Five particles with an exponential well in one dimension: the lowest level of each permutation symmetry

Five particles of equal mass move in the one-dimensional continuum at zero total momentum, with H = Σpᵢ²/2m + Σv(rᵢⱼ) over 10 pairs and v(r) = −4 exp(−r). Units are ħ = m = 1. Functions of their positions are sorted by Young diagrams, from the symmetric [5] to the antisymmetric [1,1,1,1,1]. Bound the bottom E of the spectrum for each diagram. Which orderings follow?

Bounds and ranges are rounded outwards (lower ends down, upper ends up). Gaps come from the printed numbers.

Pairs. At zero total momentum H is the sum over pairs of ap² + v with a = 2/5 (Hall–Post), so an even pair is above that operator's lowest even level, and an odd pair above its lowest odd one (0 if there is none). These are at least −2.418 and −0.873. On average, even pairs outnumber odd ones by the diagram's content, Σ(column − row).
Stars. H is also half the sum, over each choice of a central particle, of the others moving independently around it in ap² + v with a = 1/4 (Lévy-Leblond). They must fill its levels as if each column of the diagram were one kind of fermion. Let Fₙ be the sum of the lowest n, and F′ₙ the same for particles that must vanish at the centre, which see each odd level twice. A column of length n then contributes [(5 − n)Fₙ + nF′ₙ₋₁]/2. The lowest states are at or above −2.611, −1.181, −0.559, −0.181 and −0.026.
diagram | content | even, odd pairs | pairs: E ≥ | star sum | stars: E ≥
[5] | 10 | 10, 0 | −24.18 | 10 F₁ | −26.11
[4,1] | 5 | 7.5, 2.5 | −20.32 | 1.5 F₂ + F′₁ + 6 F₁ | −22.54
[3,2] | 2 | 6, 4 | −18.00 | 3 F₂ + 2 F′₁ + 2 F₁ | −18.96
[3,1,1] | 0 | 5, 5 | −16.46 | F₃ + 1.5 F′₂ + 4 F₁ | −18.34
[2,2,1] | −2 | 4, 6 | −14.91 | F₃ + 1.5 F′₂ + 1.5 F₂ + F′₁ | −14.77
[2,1,1,1] | −5 | 2.5, 7.5 | −12.60 | 0.5 F₄ + 2 F′₃ + 2 F₁ | −12.58
[1,1,1,1,1] | −10 | 0, 10 | −8.73 | 2.5 F′₄ | −6.81
Stars beat pairs for [2,2,1], [2,1,1,1] and [1,1,1,1,1].

Upper bounds come from one determinant for each column, a product that has exactly that symmetry because the columns fill nested sets of oscillator orbitals, the lowest being exp(−r²/2s). With Q quanta, their internal kinetic energy is (Q + 2)/2s, and their potential energy is a sum of Talmi integrals Iₖ, the means of v in the densities r²ᵏ exp(−r²/2s). As v is concave in r², any tangent α + λr² lies above it, and that solvable problem bounds E from the same side (envelope theory). The gap to the best lower bound is relative to the size of the lower bound.
diagram | Q | ⟨V⟩ | s | E ≤ | envelope: E ≤ | gap
[5] | 0 | 10I₀ | 0.228 | −23.99 | −20.61 | 0.79%
[4,1] | 1 | (15/2)I₀ + (5/2)I₁ | 0.291 | −19.80 | −15.70 | 2.6%
[3,2] | 2 | (23/4)I₀ + (7/2)I₁ + (3/4)I₂ | 0.355 | −16.25 | −11.78 | 9.7%
[3,1,1] | 3 | (19/4)I₀ + (39/8)I₁ − (3/2)I₂ + (15/8)I₃ | 0.431 | −13.66 | −8.55 | 17%
[2,2,1] | 4 | (57/16)I₀ + (91/16)I₁ − (33/16)I₂ + (45/16)I₃ | 0.506 | −10.97 | −5.87 | 26%
[2,1,1,1] | 6 | (35/16)I₀ + (535/64)I₁ − (75/8)I₂ + (475/32)I₃ − (175/16)I₄ + (315/64)I₅ | 0.705 | −7.36 | −1.83 | 41%
[1,1,1,1,1] | 10 | a sum up to I₇ | 1.38 | −2.27 | – | 67%

What follows. The bounds order 18 of the 21 pairs of diagrams, through chains of these steps: [5] is below [4,1]; [4,1] is below [3,2] and [3,1,1]; [3,2] is below [2,2,1] and [2,1,1,1]; [3,1,1] is below [2,1,1,1]; [2,2,1] and [2,1,1,1] are below [1,1,1,1,1]. The step from [5] to [4,1] costs between 3.67 and 4.38.